The spin of four strongly repelling electrons on a seven-site cluster with 12 bonds

The seven sites have one orbital each, and the 12 bonds are 1–2–…–7, 1–3, 1–4, 1–6, 2–4, 2–6 and 3–6. The Hamiltonian is H = −t Σ hᵢⱼ + U Σ nᵢ↑nᵢ↓, where hᵢⱼ = Σσ (c†ᵢσ cⱼσ + h.c.) hops along a bond. Here t = −1, so energies are in units of |t|.

This finite Hubbard model holds four electrons, and E(S) is its lowest energy with total spin S. Which spin does the ground state have at large U, and from which U on can that be proved?

Each U that suffices for the proof is rounded up, as are bounds marked ≤. Ratios come from the printed numbers.

The one-electron levels are −2.41421, −1 (twice), −0.65544, 0.41421, 0.78924 and 3.86620. The fully polarized state fills the lowest four, for an energy of −5.0697 at any U. Let T be the hopping, P project on states with no doubly occupied site, and Q = 1 − P. At U = ∞ only PTP is left.

S | multiplets in P | in Q | lowest of T | lowest of PTP
0 | 70 | 126 | −6.8284 | −4.6415
1 | 105 | 105 | −6.8284 | −5.2124
2 | 35 | 0 | −5.0697 | −5.0697

The triplet wins at U = ∞, and since that state feels no repulsion, its energy E* ≈ −5.2124 is an upper bound at every U. For another spin, let γ be the height of PTP above E*, and κ the depth of T below E*, so that Q(H − E*)Q ≥ U − κ. With B = QTP, the Schur complement shows that this spin lies above E* once U > κ + ‖B(PTP − E*)⁻¹B†‖, and more crudely once U > κ + ‖B‖²/γ. For S = 0 the crude value is about 1.6160 + 22.07/0.5709. Keeping all of QHQ gives the exact U at which the spin passes E*. Each value is rounded up and verified (0.03 s in all), and covers every larger U. S = 2 has no states in Q, and stays above E*.

S | κ | γ | ‖B‖² | U that suffices: crude | with the resolvent | with all of QHQ
0 | 1.6160 | 0.5709 | 22.07 | 40.3 | 12.6 | 7.66

So the ground state is a triplet for every U ≥ 7.66. The crude test asks for 5.3 times that, and the resolvent for 1.64 times. The triplet's own energy is lower at finite U, and an upper bound found at one U holds for all smaller U. Using it in place of E* extends the proof a step at a time.

from U | E(1) ≤ | first other spin to reach it | proved down to U
7.66 | −5.7249 | 0 | 2.88
2.88 | −6.1565 | 0 | 1.3
1.3 | −6.4588 | 0 | 0.63
0.63 | −6.6328 | 0 | 0.31
0.31 | −6.7280 | 0 | 0.16
0.16 | −6.7755 | 0 | 0.09
0.09 | −6.7984 | 0 | 0.05
0.05 | −6.8116 | 0 | 0.03

Together these prove S = 1 for all U ≥ 0.03, where we stop. Uncertified values of E(S) − E*, for the spins that depend on U, are:

U | S = 0 | S = 1
0.5 | −1.311 | −1.458
1 | −1.065 | −1.320
2 | −0.716 | −1.096
5 | −0.207 | −0.694
10 | 0.110 | −0.414
20 | 0.320 | −0.224

Other electron numbers N < 7 go the same way. Near ties at U = ∞ are left undecided.

N | E* | other S | κ | γ | ‖B‖² | U with the resolvent | with all of QHQ
2 | −3.6985 (S = 0) | 1 | −0.2843 | 0.2843 | 0.00 | 0 | 0
3 | −4.6368 (S = 1/2) | 3/2 | −0.2226 | 0.2226 | 0.00 | 0 | 0
5 | −5.0530 (S = 3/2) | 1/2 | 2.7754 | 0.0537 | 22.72 | 129 | 124
5 | the same | 5/2 | −0.3976 | 0.3976 | 0.00 | 0 | 0
6 | −3.866 (S = 2 or 3, within 0.01) | – | – | – | – | – | –